Onsager's bound with moving nuclei: two of charge 4 and mass 1/2, with four of charge −1

In the 3D continuum and in atomic units, two particles of mass 1/2 and charge 4 and four of mass 1 and charge −1 interact by Coulomb forces alone. No exchange symmetry is imposed. Bound E, the bottom of the spectrum at zero total momentum.

Final and intermediate bounds are rounded outwards (lower ones down, upper ones up), with their coefficients rounded in the safe direction. Gaps come from the printed bounds.

1. Equal shares. Drop the repulsions, and let each particle split its kinetic energy equally among its attractive pairs. Each of the 8 pairs is a hydrogen atom, ak² − 4/r ≥ −16/(4a), where k is conjugate to r and a = 1/4 + 1/4 = 1/2. So E ≥ −128/(4·(1/2)) = −64.

2. Tuned shares. Write the momenta as Q/2 + uᵢ for the positive particles and −Q/4 + vⱼ for the negative ones, where Σ uᵢ = Σ vⱼ = 0. Let S = Σ uᵢ² and S′ = Σ vⱼ². The commutators of rᵢⱼ with uᵢ, −vⱼ and Q are 1/2, 3/4 and 1 times the canonical one. The kinetic energy is S + S′/2 + 5Q²/8. Since (1/2)·0.553 + (3/4)·0.553 + 0.30875 = 1, k = 0.553uᵢ − 0.553vⱼ + 0.30875Q is conjugate to rᵢⱼ, and Σ k² ≤ 1.2233S + 0.61162S′ + 0.76262Q². With a = 0.817, aΣ k² is at most the kinetic energy, term by term, so E ≥ −128/(4·0.817) = −32000/817 ≥ −39.17.

3. Onsager's argument. Split 1/r = w + s with s = δ/(e^(δr) − 1). At wavenumber cδ, w's Fourier transform is proportional to 1/c² − Σ 2n/(n² + c²)², which is positive (Mathieu). So Σ qᵢqⱼw ≥ 0 with i = j included, and w(0) = δ/2. The w terms of all pairs are at least −(2·16 + 4)δ/4. Of the s terms keep only the attractions, with the last step's a and Hulthén's ak² − 4s ≥ −(4 − aδ)²/(4a):
E ≥ −8(4 − 0.817δ)²/(4·0.817) − 9δ ≥ −39.17 + 7δ − 1.634δ². At δ = 2.1, E ≥ −31.68.

4. A trial state. Form two separate atoms. In a product of e^(−ζr) about a nucleus, the recoil's cross terms vanish, and the reduced mass is 1/3. Each pair repels by 5ζ/8.
With two particles attached, the energy 3ζ² − 8ζ + 5ζ/8 is −3481/768 at ζ = 59/48.
So E ≤ −2·(3481/768) = −3481/384 ≤ −9.06.

Result: −31.68 ≤ E ≤ −9.06. Relative to the trial state's total binding, 9.06, the gaps are 606% (equal shares), 332% (tuned shares) and 250% (Onsager).

Second case. Two particles of mass 1 and charge 4 and four of mass 1 and charge −1 interact by Coulomb forces alone.

1. Equal shares. Each of the 8 pairs is a hydrogen atom, ak² − 4/r ≥ −16/(4a), where k is conjugate to r and a = 1/8 + 1/4 = 3/8. So E ≥ −128/(4·(3/8)) = −256/3 ≥ −85.34.

2. Tuned shares. The kinetic energy is S/2 + S′/2 + 3Q²/8. Since (1/2)·0.46 + (3/4)·0.651 + 0.28175 = 1, k = 0.46uᵢ − 0.651vⱼ + 0.28175Q is conjugate to rᵢⱼ, and Σ k² ≤ 0.8464S + 0.84761S′ + 0.63507Q². With a = 0.589, aΣ k² is at most the kinetic energy, term by term, so E ≥ −128/(4·0.589) = −32000/589 ≥ −54.33.

3. Onsager's argument. The w terms of all pairs are at least −(2·16 + 4)δ/4.
E ≥ −8(4 − 0.589δ)²/(4·0.589) − 9δ ≥ −54.33 + 7δ − 1.178δ². At δ = 3, E ≥ −43.94.

4. A trial state. Form two separate atoms. In a product of e^(−ζr) about a nucleus, the recoil's cross terms vanish, and the reduced mass is 1/2. Each pair repels by 5ζ/8.
With two particles attached, the energy 2ζ² − 8ζ + 5ζ/8 is −3481/512 at ζ = 59/32.
So E ≤ −2·(3481/512) = −3481/256 ≤ −13.59.

Result: −43.94 ≤ E ≤ −13.59. Relative to the trial state's total binding, 13.59, the gaps are 528% (equal shares), 300% (tuned shares) and 223% (Onsager).

Third case. Two particles of mass 4 and charge 4 and four of mass 1 and charge −1 interact by Coulomb forces alone.

1. Equal shares. Each of the 8 pairs is a hydrogen atom, ak² − 4/r ≥ −16/(4a), where k is conjugate to r and a = 1/32 + 1/4 = 9/32. So E ≥ −128/(4·(9/32)) = −1024/9 ≥ −113.78.

2. Tuned shares. The kinetic energy is S/8 + S′/2 + 3Q²/16. Since (1/2)·0.287 + (3/4)·0.811 + 0.24825 = 1, k = 0.287uᵢ − 0.811vⱼ + 0.24825Q is conjugate to rᵢⱼ, and Σ k² ≤ 0.32948S + 1.3155S′ + 0.49303Q². With a = 0.379, aΣ k² is at most the kinetic energy, term by term, so E ≥ −128/(4·0.379) = −32000/379 ≥ −84.44.

3. Onsager's argument. The w terms of all pairs are at least −(2·16 + 4)δ/4.
E ≥ −8(4 − 0.379δ)²/(4·0.379) − 9δ ≥ −84.44 + 7δ − 0.758δ². At δ = 4.6, E ≥ −68.28.

4. A trial state. Form two separate atoms. In a product of e^(−ζr) about a nucleus, the recoil's cross terms vanish, and the reduced mass is 0.8. Each pair repels by 5ζ/8.
With two particles attached, the energy 5ζ²/4 − 8ζ + 5ζ/8 is −10.878125 at ζ = 2.95.
So E ≤ −2·10.878125 ≤ −21.75.

Result: −68.28 ≤ E ≤ −21.75. Relative to the trial state's total binding, 21.75, the gaps are 423% (equal shares), 288% (tuned shares) and 214% (Onsager).

Fourth case. Two particles of mass 10 and charge 4 and four of mass 1 and charge −1 interact by Coulomb forces alone.

1. Equal shares. Each of the 8 pairs is a hydrogen atom, ak² − 4/r ≥ −16/(4a), where k is conjugate to r and a = 1/80 + 1/4 = 0.2625. So E ≥ −128/(4·0.2625) = −2560/21 ≥ −121.91.

2. Tuned shares. The kinetic energy is S/20 + S′/2 + 0.15Q². Since (1/2)·0.197 + (3/4)·0.881 + 0.24075 = 1, k = 0.197uᵢ − 0.881vⱼ + 0.24075Q is conjugate to rᵢⱼ, and Σ k² ≤ 0.15524S + 1.5524S′ + 0.46369Q². With a = 0.322, aΣ k² is at most the kinetic energy, term by term, so E ≥ −128/(4·0.322) = −16000/161 ≥ −99.38.

3. Onsager's argument. The w terms of all pairs are at least −(2·16 + 4)δ/4.
E ≥ −8(4 − 0.322δ)²/(4·0.322) − 9δ ≥ −99.38 + 7δ − 0.644δ². At δ = 5.4, E ≥ −80.36.

4. A trial state. Form two separate atoms. In a product of e^(−ζr) about a nucleus, the recoil's cross terms vanish, and the reduced mass is 10/11. Each pair repels by 5ζ/8.
With two particles attached, the energy 1.1ζ² − 8ζ + 5ζ/8 is −17405/1408 at ζ = 295/88.
So E ≤ −2·(17405/1408) = −17405/704 ≤ −24.72.

Result: −80.36 ≤ E ≤ −24.72. Relative to the trial state's total binding, 24.72, the gaps are 393% (equal shares), 302% (tuned shares) and 225% (Onsager).